Anisotropic chiral Rabi model with a Kerr term: lowest level of a sector

A doublet (σz = ±1, σ₊ = σ₋† = |↑⟩⟨↓|) couples to untruncated oscillators a and b. In units of a's quantum,
H = a†a + 0.5b†b + 0.5σz + 0.5a†²a² + 0.2(aσ₊ + a†σ₋) + 0.6(b†σ₊ + bσ₋).
Enclose the lowest energy E among the states that H connects to |0,0,↓⟩ (no quanta in a, none in b).

Bounds are rounded outwards (lower ones down, upper ones up). Gaps, misses and percentage errors come from the printed numbers.

aσ₊ annihilates |0,0,↓⟩, and b†σ₊ and a†σ₋ alternately generate |0,0,↓⟩, |0,1,↑⟩, |1,1,↓⟩, |1,2,↑⟩, |2,2,↓⟩, …. In this chain d(n) = ⟨n|H|n⟩ and β(n) = ⟨n−1|H|n⟩², counting sites from 0.
|j,j,↓⟩: d(2j) = j + 0.5j − 0.5 + 0.5j(j−1) = 0.5j² + j − 0.5, β(2j) = 0.04j.
|j,j+1,↑⟩: d(2j+1) = j + 0.5(j+1) + 0.5 + 0.5j(j−1) = 0.5j² + j + 1, β(2j+1) = 0.36(j+1).
Thus d = −0.5, 1, 1, 2.5, 3.5, 5, 7, 8.5, … and β = 0, 0.36, 0.04, 0.72, 0.08, 1.08, 0.12, 1.44, ….

For any weight q > 0, a link can lower the energy by at most qψ(n)² + (β/q)ψ(n−1)², by a completed square. So H ≥ diag R, with R(n) = d(n) − q(n) − β(n+1)/q(n+1) and q(0) = 0. The weights q(2j) = 1.25j and q(2j+1) = 1.6(j+1) give
R(2j) = 0.5j² + j − 0.5 − 1.25j − 0.225 = 0.5j² − 0.25j − 0.725,
R(2j+1) = 0.5j² + j + 1 − 1.6(j+1) − 0.032 = 0.5j² − 0.6j − 0.632.
So R = −0.725, −0.632, −0.475, −0.732, 0.775, … and E ≥ R(3) = −0.732.

Now keep sites 0 to 3 exact. For the tail, q(2j) = 1.25j and q(2j+1) = 1.25(j+1) give
R(2j) = 0.5j² + j − 0.5 − 1.25j − 0.288 = 0.5j² − 0.25j − 0.788,
R(2j+1) = 0.5j² + j + 1 − 1.25(j+1) − 0.032 = 0.5j² − 0.25j − 0.282.
Beyond site 3, R(n) ≥ R(4) = 0.712 ≥ x = −0.7136, so there the pivots of H − x, eliminated inwards by p(n) = d(n) − x − β(n+1)/p(n+1), are at least q(n). From q(4) = 2.5, rounding down:
p(3): 3.2136 − 0.08/2.5 → 3.1816
p(2): 1.7136 − 0.72/3.1816 → 1.4872
p(1): 1.7136 − 0.04/1.4872 → 1.6867
p(0): 0.2136 − 0.36/1.6867 → 0.0001
All are positive, so E ≥ −0.7136. The state ψ = (100, −36, 5, −1) has Σψ² = 11322 and Σdψ² = −5000 + 1296 + 25 + 2.5 = −3676.5, and the links subtract 2(3600√0.36 + 180√0.04 + 5√0.72) ≥ 4400.4, so ⟨H⟩ ≤ (−3676.5 − 4400.4)/11322 ≤ −0.7133.

The coupling lowers the level by S = d(0) − E ≈ 0.213. Each row is a separate certificate, whose pivots keep more digits than the worked ones.
last site kept | lower (pivots) | upper (chain cut there) | gap/S | time
1 | −0.7141 | −0.7104 | 0.017 | 4 ms
2 | −0.71359 | −0.71305 | 0.0025 | 4 ms
3 | −0.7134528 | −0.7134482 | 2.2e-5 | 3 ms
4 | −0.71345113 | −0.71345092 | 9.9e-7 | 4 ms
5 | −0.7134510574 | −0.7134510566 | 3.8e-9 | 3 ms

The bound −0.732 misses by 8.7% of S, of which 96.7% is ⟨R⟩ − R(3) and 3.3% the dropped squares. Uncertified, ⟨a†a⟩ ≈ 0.00217, ⟨b†b⟩ ≈ 0.114 and ⟨σz⟩ ≈ −0.776.

Second-order perturbation theory about site 0 gives −0.5 − 0.36/1.5 ≈ −0.74000, which is too low by 12% of S. Fourth order adds (0.36/1.5²)(0.36/1.5 − 0.04/1.5) ≈ 0.03413, and the sum, −0.70587, is too high by 3.6% of S.

With the couplings scaled by λ, new round weights, and the miss and S taken from each row's upper bound:
λ | bound from the least R | E | its miss/S
0.25 | −0.515000 | [−0.514870, −0.514869] | 0.88%
0.5 | −0.56000 | [−0.55802, −0.55801] | 3.4%
1.5 | −1.040 | [−0.933, −0.932] | 25%
2 | −1.400 | [−1.193, −1.192] | 30%
3 | −2.120 | [−1.796, −1.795] | 25%